Spectral gap of a quantum tree with 13 vertices and twelve wires

The wires are AB, BC, BK, CD, CL, DE, DF, DG, FH, FM, HI, HJ of length 1. The Hamiltonian is −d²/dx², with ψ continuous and outgoing slopes that add up to zero at each vertex, so λ₁ = 0. Bound the gap λ₂. How far does it rise when two vertices are merged?

Bounds are rounded outwards (lower ones down, upper ones up). Percentages and ratios come from the printed bounds.

Cutting any wire disconnects the graph, so rearrangement compares it only with an interval of the same length 12 (Nicaise): λ₂ ≥ π²/144 ≥ 0.0685.

From above, take ψ linear on each wire, with A = 11, B = 10, C = 6, D = 0, E = 0, F = −6, G = 0, H = −10, I = −11, J = −11, K = 11, L = 7, M = −7.

wire | ℓ | ∫ψ′² | ∫ψ | ∫ψ²
AB | 1 | 1 | 21/2 | 331/3
BC | 1 | 16 | 8 | 196/3
BK | 1 | 1 | 21/2 | 331/3
CD | 1 | 36 | 3 | 12
CL | 1 | 1 | 13/2 | 127/3
DE | 1 | 0 | 0 | 0
DF | 1 | 36 | −3 | 12
DG | 1 | 0 | 0 | 0
FH | 1 | 16 | −8 | 196/3
FM | 1 | 1 | −13/2 | 127/3
HI | 1 | 1 | −21/2 | 331/3
HJ | 1 | 1 | −21/2 | 331/3
all | 12 | 110 | 0 | 2042/3

Its mean is zero, so λ₂ ≤ 110/(2042/3) = 165/1021 ≤ 0.1617.

On all such functions, ∫ψ′² − 0.15∫ψ² has the diagonal (0.95, 2.85, 2.85, 3.8, 0.95, 2.85, 0.95, 2.85, 0.95, 0.95, 0.95, 0.95, 0.95) and the off-diagonals −1.025 for ℓ = 1. Of its pivots 0.950, 1.74, 2.25, 3.33, 0.635, 2.38, 0.385, 2.30, 0.493, 0.071, −0.118, 4.91, 0.153, one is negative, so these functions' gap exceeds 0.15. The rest of a general ψ vanishes at the vertices, adds its energy without a cross term, and costs at least π². By Cauchy–Schwarz, 1/λ₂ ≤ 1/0.15 + 1/π², so λ₂ ≥ 0.1477. Dividing the wires into equal elements, the same two arguments give:

length | nodes | lower | upper | width/upper | time
1 | 13 | 0.1582 | 0.1609 | 1.7% | 1 ms
1/2 | 25 | 0.15857 | 0.15922 | 0.41% | 1 ms
1/4 | 49 | 0.15866 | 0.15883 | 0.11% | 2 ms
1/8 | 97 | 0.158683 | 0.158724 | 0.026% | 5 ms

On a wire of length ℓ, a solution of energy k² is fixed by its end values, which allows an exact count. The number of levels below k² is Σ⌊kℓ/π⌋ plus the number of negative Gaussian pivots of the vertex matrix with diagonal Σ cot kℓ and off-diagonals −1/sin kℓ.

Here every kℓ is below π, so only the pivots count.

k | pivots, A to M | count
0.39835 | 2.38, 4.33, 5.59, 8.32, 1.58, 5.92, 0.927, 5.71, 1.21, 0.095, −1.02, 6.71, 0.00033 | 1
0.39837 | 2.38, 4.33, 5.59, 8.32, 1.58, 5.92, 0.927, 5.71, 1.21, 0.095, −1.02, 6.70, −0.00033 | 2

The count alone gives 0.158682 ≤ λ₂ ≤ 0.158699, and its lower bound is 2.3 times the first one. The elements' best lower bound is sharper, so in all 0.158683 ≤ λ₂ ≤ 0.158699.

Merging is one constraint, so the new gap lies between λ₂ and λ₃. The same count gives λ₃ ≤ 0.4841, and is repeated for eight of the 78 pairs, starting where the trial ψ differs most.

merged | trial ψ at its vertices | new λ₂ ≥ | new λ₂ ≤ | change of midpoint
A with I | 11, −11 | 0.48402 | 0.48403 | +205%
J with L | −11, 7 | 0.29404 | 0.29405 | +85%
C with M | 6, −7 | 0.27401 | 0.27402 | +73%
E with K | 0, 11 | 0.20139 | 0.20140 | +27%
D with M | 0, −7 | 0.19077 | 0.19078 | +20%
A with C | 11, 6 | 0.17504 | 0.17505 | +10%
H with M | −10, −7 | 0.16691 | 0.16692 | +5.2%
I with J | −11, −11 | 0.15869 | 0.15870 | unresolved

Among these, the largest rise is 205%, for A with I.